Partition function of an Ising spin glass on a 2×6 grid with both diagonals

Spins σ = ±1 on sites a to l have H = −ΣJσσ′ over 26 bonds.
J = 1: ag, ah, bc, bi, ch, de, di, ef, ej, el, fk, fl, gh, hi, ij, jk, kl
J = −1: ab, bg, bh, cd, ci, cj, dj, dk, ek
Bound ln Z at kT = 2.

Bounds are rounded outwards (lower ones down, upper ones up), and the gaps between them come from the printed numbers.

As a trial state, keep only the tree ag, bg, ci, cj, di, ef, ej, fl, gh, hi, kl. Correlations multiply along it, with t = tanh(1/2) = 0.4621, so the other bonds' J⟨σσ⟩ are: ab via g, t²; ah via g, t²; bc via ghi, t⁴; bh via g, t²; bi via gh, −t³; cd via i, t²; ch via i, −t²; de via icj, t⁴; dj via ic, −t³; dk via icjefl, −t⁷; ek via fl, −t³; el via f, t²; fk via l, t²; ij via c, t²; jk via efl, t⁴. Gibbs–Bogoliubov adds (6t² − 3t³ + 3t⁴ − t⁷)/T to 12 ln 2 + 11 ln cosh(1/2), so ln Z ≥ 10.197. Retuning the tree's correlations gives 10.830, with hi moving most, to 0.03.

If a random tree contains each bond with probability ρ, then H is the mean of tree models with couplings J/ρ, and convexity bounds ln Z from above. With the three trees
ag, bg, ch, de, ek, fk, fl, gh, hi, ij, jk
ab, bg, bh, bi, ch, di, dj, ef, ej, el, kl
ab, ag, ah, bc, cd, ci, cj, dk, ef, fk, fl
equally likely, ln Z ≤ 12 ln 2 + (14/3) ln cosh(3/4) + (19/3) ln cosh(3/2) ≤ 14.941. Over all 331,776 spanning trees, ρ is the effective resistance: 1/3 on bh, ci, dj, ek; 5/12 on bc, bi, cd, ch, cj, de, di, dk, ej, hi, ij, jk; 11/24 on ab, ah, bg, ef, el, fk, gh, kl; 1/2 on ag, fl. That gives 14.712.

Any n sites can hold Σρ ≤ n − 1, and within that limit the best ρ evens out |J|/ρ. The densest part is the whole graph, with Σ|J| = 26 for eleven tree bonds. So ln Z ≤ 12 ln 2 + 11 ln cosh(13/11) ≤ 14.683, whatever the signs.

Splitting Z by the relative signs of some spins merges them into one, which feels the sum of their fields. Each line bounds one branch's ln Z with its own best ρ, after any constant ΣJσσ′/T among the merged spins.
d = j: field −2c + 2e + 2i; −1/2 + 11 ln 2 + 6 ln cosh(5/4) + 4 ln cosh(1) ≤ 12.675
d = −j: field −2k; 1/2 + 11 ln 2 + 5 ln cosh(11/10) + 4 ln cosh(1) ≤ 12.420
d = j = b: field −a − c + 2e − g − h + 3i; −1/2 + 10 ln 2 + ln cosh(3/2) + 4 ln cosh(5/4) + 4 ln cosh(1) ≤ 11.5651
d = j = −b: field a − 3c + 2e + g + h + i; −1/2 + 10 ln 2 + ln cosh(3/2) + 4 ln cosh(5/4) + 4 ln cosh(1) ≤ 11.5651
d = −j = b: field −a + c − g − h + i − 2k; 1/2 + 10 ln 2 + 5 ln cosh(11/10) + 4 ln cosh(1) ≤ 11.7263
d = −j = −b: field a − c + g + h − i − 2k; 1/2 + 10 ln 2 + 5 ln cosh(11/10) + 4 ln cosh(1) ≤ 11.7263
d = j = b = h: field 2e + 4i; −1 + 9 ln 2 + ln cosh(2) + 4 ln cosh(1) + 2 ln cosh(1/2) ≤ 8.5387
d = j = b = −h: field −2a − 2c + 2e − 2g + 2i; 9 ln 2 + 4 ln cosh(5/4) + 4 ln cosh(1) ≤ 10.5165
d = j = −b = h: field 2a − 2c + 2e + 2g + 2i; 9 ln 2 + 4 ln cosh(5/4) + 4 ln cosh(1) ≤ 10.5165
d = j = −b = −h: field −4c + 2e; −1 + 9 ln 2 + ln cosh(2) + 4 ln cosh(1) + 2 ln cosh(1/2) ≤ 8.5387
d = −j = b = h: field 2c + 2i − 2k; 9 ln 2 + 2 ln cosh(5/4) + 4 ln cosh(1) + ln cosh(1/2) ≤ 9.3651
d = −j = b = −h: field −2a − 2g − 2k; 1 + 9 ln 2 + 2 ln cosh(5/4) + 4 ln cosh(1) + ln cosh(1/2) ≤ 10.3651
d = −j = −b = h: field 2a + 2g − 2k; 1 + 9 ln 2 + 2 ln cosh(5/4) + 4 ln cosh(1) + ln cosh(1/2) ≤ 10.3651
d = −j = −b = −h: field −2c − 2i − 2k; 9 ln 2 + 2 ln cosh(5/4) + 4 ln cosh(1) + ln cosh(1/2) ≤ 9.3651
The table sums Z over these branches and those of further splits, giving each its own retuned tree for the lower bound. The spins are picked greedily for the upper bound, in an untimed search. Gaps are relative to ln Z − 12 ln 2, which by enumeration is 2.980.
spins merged | ln Z ≥ | ln Z ≤ | gap | time
dj | 11.094 | 13.249 | 72% | 0.1 s
djb | 11.094 | 13.036 | 65% | 0.2 s
djbh | 11.198 | 12.049 | 29% | 0.3 s
djbhc | 11.205 | 11.965 | 26% | 0.5 s
djbhca | 11.213 | 11.925 | 24% | 0.9 s
djbhcag | 11.213 | 11.925 | 24% | 2 s
djbhcagi | 11.213 | 11.925 | 24% | 3 s

Of 20 rings of 3 bonds, 10 are frustrated; of 31 rings of 4 bonds, 18 are frustrated. Enumeration gives the levels −16 (×4), −14 (×16), −12 (×36), −10 (×88), … and ln Z = 11.298. Bethe's choice ρ = 1 gives 11.441. At other temperatures, without branching, ln Z is bounded as follows.
T | tree ≥ | exact | reweighted ≤
8 | 8.41 | 8.52 | 8.80
4 | 8.79 | 9.11 | 10.14
1 | 17.78 | 17.96 | 26.80
1/2 | 33.44 | 33.46 | 52.70